Anisotropic chiral two-photon Rabi model: second level of a sector

A doublet (σz = ±1, σ₊ = σ₋† = |↑⟩⟨↓|) couples to untruncated oscillators a and b. In units of a's quantum,
H = a†a + b†b + 1.5σz + 0.4(a²σ₊ + a†²σ₋) + 0.6(b†²σ₊ + b²σ₋).
Enclose the second-lowest eigenvalue E among the states that H connects to |0,1,↓⟩ (no quanta in a, one in b).

Bounds, which may include a small safety margin, are rounded outwards (lower ones down, upper ones up). Gaps and percentage errors come from the printed numbers.

a²σ₊ annihilates |0,1,↓⟩, and b†²σ₊ and a†²σ₋ alternately generate |0,1,↓⟩, |0,3,↑⟩, |2,3,↓⟩, |2,5,↑⟩, |4,5,↓⟩, …. In this chain d(n) = ⟨n|H|n⟩ and β(n) = ⟨n−1|H|n⟩², counting sites from 0.
|2j,2j+1,↓⟩: d(2j) = 2j + (2j+1) − 1.5 = 4j − 0.5, β(2j) = 0.16(2j)(2j−1).
|2j,2j+3,↑⟩: d(2j+1) = 2j + (2j+3) + 1.5 = 4j + 4.5, β(2j+1) = 0.36(2j+3)(2j+2).
Thus d = −0.5, 4.5, 3.5, 8.5, 7.5, 12.5, 11.5, 16.5, … and β = 0, 2.16, 0.32, 7.2, 1.92, 15.12, 4.8, 25.92, ….

For any weight q > 0, a link can lower the energy by at most qψ(n)² + (β/q)ψ(n−1)², by a completed square. So H ≥ diag R, with R(n) = d(n) − q(n) − β(n+1)/q(n+1) and q(0) = 0. For the tail, q(2j) = 0.8(2j) and q(2j+1) = 1.25(2j+3) give
R(2j) = 4j − 0.5 − 0.8(2j) − 0.288(2j+2) = 1.824j − 1.076,
R(2j+1) = 4j + 4.5 − 1.25(2j+3) − 0.2(2j+1) = 1.1j + 0.55.
Beyond site 7, R(n) ≥ R(9) = 4.95 ≥ x = 2.162, so there the pivots of H − x, eliminated inwards by p(n) = d(n) − x − β(n+1)/p(n+1), are at least q(n). From q(8) = 6.4, rounding down:
p(7): 14.338 − 8.96/6.4 → 12.938
p(6): 9.338 − 25.92/12.938 → 7.334
p(5): 10.338 − 4.8/7.334 → 9.683
p(4): 5.338 − 15.12/9.683 → 3.776
p(3): 6.338 − 1.92/3.776 → 5.829
p(2): 1.338 − 7.2/5.829 → 0.102
p(1): 2.338 − 0.32/0.102 → −0.8
p(0): −2.662 + 2.16/0.8 → 0.038
With one negative pivot, Sylvester's law of inertia allows at most one level below x, so E ≥ 2.162.

Cutting the chain after site 7 can only raise each level (Ritz). At x = 2.164, rounding up:
p(7): 14.336 → 14.336
p(6): 9.336 − 25.92/14.336 → 7.528
p(5): 10.336 − 4.8/7.528 → 9.699
p(4): 5.336 − 15.12/9.699 → 3.778
p(3): 6.336 − 1.92/3.778 → 5.828
p(2): 1.336 − 7.2/5.828 → 0.101
p(1): 2.336 − 0.32/0.101 → −0.832
p(0): −2.664 + 2.16/0.832 → −0.067
Two are negative, so E < 2.164.

Likewise, with more digits and enough sites to converge, for levels 1 to 3:
level | uncoupled | lower | upper
1 | −0.5 | −0.9062 | −0.9061
2 | 3.5 | 2.1630 | 2.1631
3 | 4.5 | 4.8174 | 4.8175
Levels 2 and 3 stay at least 2.65 apart.

Levels 1 to 3 have the mean spacing D ≈ 2.86. Each row is a separate certificate, whose pivots keep more digits than the worked ones.
last site kept | lower (pivots) | upper (chain cut there) | gap/D | time
1 | 0.74 (tail) | 4.91 | 1.5 | 4 ms
2 | 1.65 (tail) | 3.32 | 0.58 | 5 ms
4 | 2.159 | 2.188 | 0.010 | 4 ms
6 | 2.16292 | 2.16352 | 2.1e-4 | 4 ms
8 | 2.1630497 | 2.1630579 | 2.9e-6 | 4 ms
10 | 2.163051784 | 2.163051872 | 3.1e-8 | 4 ms
(tail): set by the least R further out.

The uncertified eigenvector's largest weights are 77.7% on |2,3,↓⟩, 16.5% on |2,5,↑⟩ and 2.5% on |0,3,↑⟩, with ⟨a†a⟩ ≈ 1.99, ⟨b†b⟩ ≈ 3.37 and ⟨σz⟩ ≈ −0.613. Second-order perturbation theory about site 2 gives 3.5 − 0.32/1 − 7.2/5 ≈ 1.740, which is too low by 15% of D.